Pairing of 18 active electrons in shells of a spherical metal cluster: quasi-spin bounds

Above one frozen level, the model keeps four levels (1p, 1d, 2s, 1f) at ε = 0, 1.3, 1.9, 2.9 (in model units), with room for Ω = 3, 5, 1, 7 time-reversed pairs. All 18 electrons are paired (seniority 0). With p_j pairs in level j, and S₊ = Σ S_j₊ creating a pair in any state,
H = 2.6 p₂ + 3.8 p₃ + 5.8 p₄ − G S₊S₋, G = 0.2.
Bound the lowest energy E in this sector.

Bounds are rounded outwards (lower ones down, upper ones up), and the terms that go into them to the safe side. Gaps come from the printed numbers, unless stated otherwise.

The levels are quasi-spins 3/2, 5/2, 1/2, 7/2, with S_j₊S_j₋ = p_j(Ω_j − p_j + 1). The Fermi sea p = (3, 5, 1, 0) gives E ≤ 16.8 − 0.2·(3·1 + 5·1 + 1·1) = 15. The total quasi-spin is ≤ 8, so its Casimir gives S₊S₋ ≤ 9·8 = 72 and E ≥ 16.8 − 0.2·72 = 2.4. The state φ that attains 72 fills each level to 9/16, and has energy (9/16)·57.4 − 14.4 ≤ 17.888.

Pair vibrations (RPA). Close the lowest three levels, with nine pairs and energy 16.8. Let b = S_j₋/√Ω_j above and S_j₊/√Ω_j below. Then b†b is at most the number of excitations and [b, b†] ≤ 1, so Bogoliubov's sum of squares for true bosons, if stable, still bounds H from below. Give the bosons the coupling 0.098, and bound the other 0.102 of G by the Casimir. The modes solve
3/z + 5/(z − 2.6) + 1/(z − 3.8) + 7/(5.8 − z) = 1/0.098.
At z = 4.3437 the left side is at most 0.690656 + 2.867466 + 1.839250 + 4.806702 < 1/0.098, so this chemical potential is stable, and the roots below that are ≤ 0.2641, 3.2059 and 4.3437. Their shifts from the closed levels give the zero-point energy, so E ≥ 16.8 − (0.2641 − 0) − (3.2059 − 2.6) − (4.3437 − 3.8) − 0.102·72 ≥ 8.042.

Cauchy–Schwarz. Here the hole ordering S₊S₋ = S₋S₊ + 2 does better. With weights w = 0.11, 0.28, 0.12, 0.49 of sum 1, S₋S₊ ≤ Σ S_j₋S_j₊/w_j, so H ≥ Σ f_j(p_j) − 0.4 with convex f_j:
f₁ = −(0.2/0.11)(p + 1)(3 − p), increments −1.818, 1.818, 5.455
f₂ = 2.6 p − (0.2/0.28)(p + 1)(5 − p), increments 0.457, 1.886, 3.314, 4.743, 6.171
f₃ = 3.8 p − (0.2/0.12)(p + 1)(1 − p), increments 5.467
f₄ = 5.8 p − (0.2/0.49)(p + 1)(7 − p), increments 3.759, 4.576, 5.392, 6.208, 7.024, 7.841, 8.657
The 9 smallest increments end at 5.392 (next: 5.455) and give p = (2, 4, 0, 3), so E ≥ −5.4546 + 6.8285 − 1.6667 + 10.8693 − 0.4 ≥ 10.176.

Barta. No off-diagonal element of H is positive, so E is at least the least local energy Hψ/ψ of any ψ > 0. With the amplitude Π x_j^p_j on each placement of the 9 pairs, Hψ/ψ = Σ 2ε_j p_j − G[9 + (Σ p_j/x_j)(Σ (Ω_j − p_j) x_j)]. For x = 1, 0.65, 0.61, 0.26, the five lowest of the 44 fillings p and the highest are
(3, 5, 1, 0): 16.8 − 0.2·(9 + 12.3317·1.82) ≥ 10.511
(0, 2, 0, 7): 45.8 − 0.2·(9 + 30·5.56) ≥ 10.640
(2, 0, 0, 7): 40.6 − 0.2·(9 + 28.9231·4.86) ≥ 10.686
(3, 5, 0, 1): 18.8 − 0.2·(9 + 14.5385·2.17) ≥ 10.690
(1, 1, 0, 7): 43.2 − 0.2·(9 + 29.4616·5.21) ≥ 10.701
(0, 5, 1, 3): 34.2 − 0.2·(9 + 20.8702·4.04) ≥ 15.536
So E ≥ 10.511.

Two-level pieces. Write H as a sum of three pieces, each with one step of the spectrum and a share of G, so that E is at least the sum of their minima. With q pairs above level k, a piece is tridiagonal in q, for two quasi-spins that Perron–Frobenius makes maximal.
k | piece | quasi-spins | q | lowest ≥
1 | 2.6 q − 0.014 S₊S₋ | 3/2, 13/2 | 6 to 9 | 14.8748
2 | 1.2 q − 0.068 S₊S₋ | 4, 4 | 1 to 8 | −0.8810
3 | 2 q − 0.118 S₊S₋ | 9/2, 7/2 | 0 to 7 | −2.8570
Piece 1 has diagonal (14.886, 17.458, 20.086, 22.77) and off-diagonal −0.014·(√147, √192, √135). Shifted by −14.8748, its pivots are 0.0112, 0.0107, 1.69, 7.9 > 0.
Piece 2 has diagonal (0.112, 0.496, 1.152, 2.08, 3.28, 4.752, 6.496, 8.512) and off-diagonal −0.068·(√112, √252, √360, 20, √360, √252, √112). Shifted by 0.8810, its pivots are 0.993, 0.855, 0.671, 0.480, 0.305, 0.178, 0.846, 8.8 > 0.
Piece 3 has diagonal (−1.062, −0.714, 0.106, 1.398, 3.162, 5.398, 8.106, 11.286) and off-diagonal −0.118·(√63, √192, √315, √384, √375, √288, √147). Shifted by 2.8570, its pivots are 1.80, 1.65, 1.35, 0.999, 0.665, 0.409, 1.16, 12 > 0.
Summing all three, E ≥ 11.136.

The projected BCS state (S₁₊ + 0.54 S₂₊ + 0.36 S₃₊ + 0.16 S₄₊)⁹|0⟩/9! has a squared norm of about 0.00325, the t⁹ coefficient of (1 + t)³ (1 + 0.2916 t)⁵ (1 + 0.1296 t) (1 + 0.0256 t)⁷. It has ⟨p⟩ ≈ 2.81, 4.02, 0.630, 1.54 and, from unrounded values, Σ 2ε_j⟨p_j⟩ ≤ 21.77915 and ⟨S₊S₋⟩ ≥ 47.70228, so E ≤ 21.77915 − 0.2·47.70228 ≤ 12.2387. Barta's least and greatest local energies Hψ/ψ for a converged ψ > 0 (44 components, 10 ms) give 12.2109 ≤ E ≤ 12.2110, with ⟨p⟩ ≈ 2.81, 4.02, 0.624, 1.55. That upper bound is a gain of 2.789 on the sea, of which this projected state misses 0.99%.

The column G = 0.2 gives the gap from each lower bound above to 12.2110, as a share of that gain. The other two use their own gains, and retuned, unrounded bounds.
method | G = 0.05 | G = 0.2 | G = 0.8 | time
Casimir | 5360% | 352% | 38% | <1 ms
bosons | 6.2% | 149% | 23% | 80 ms
Cauchy–Schwarz | 0.77% | 73% | 41% | 50 ms
Barta | 436% | 61% | 2.1% | 30 ms
two-level pieces | 119% | 39% | 1.6% | 40 ms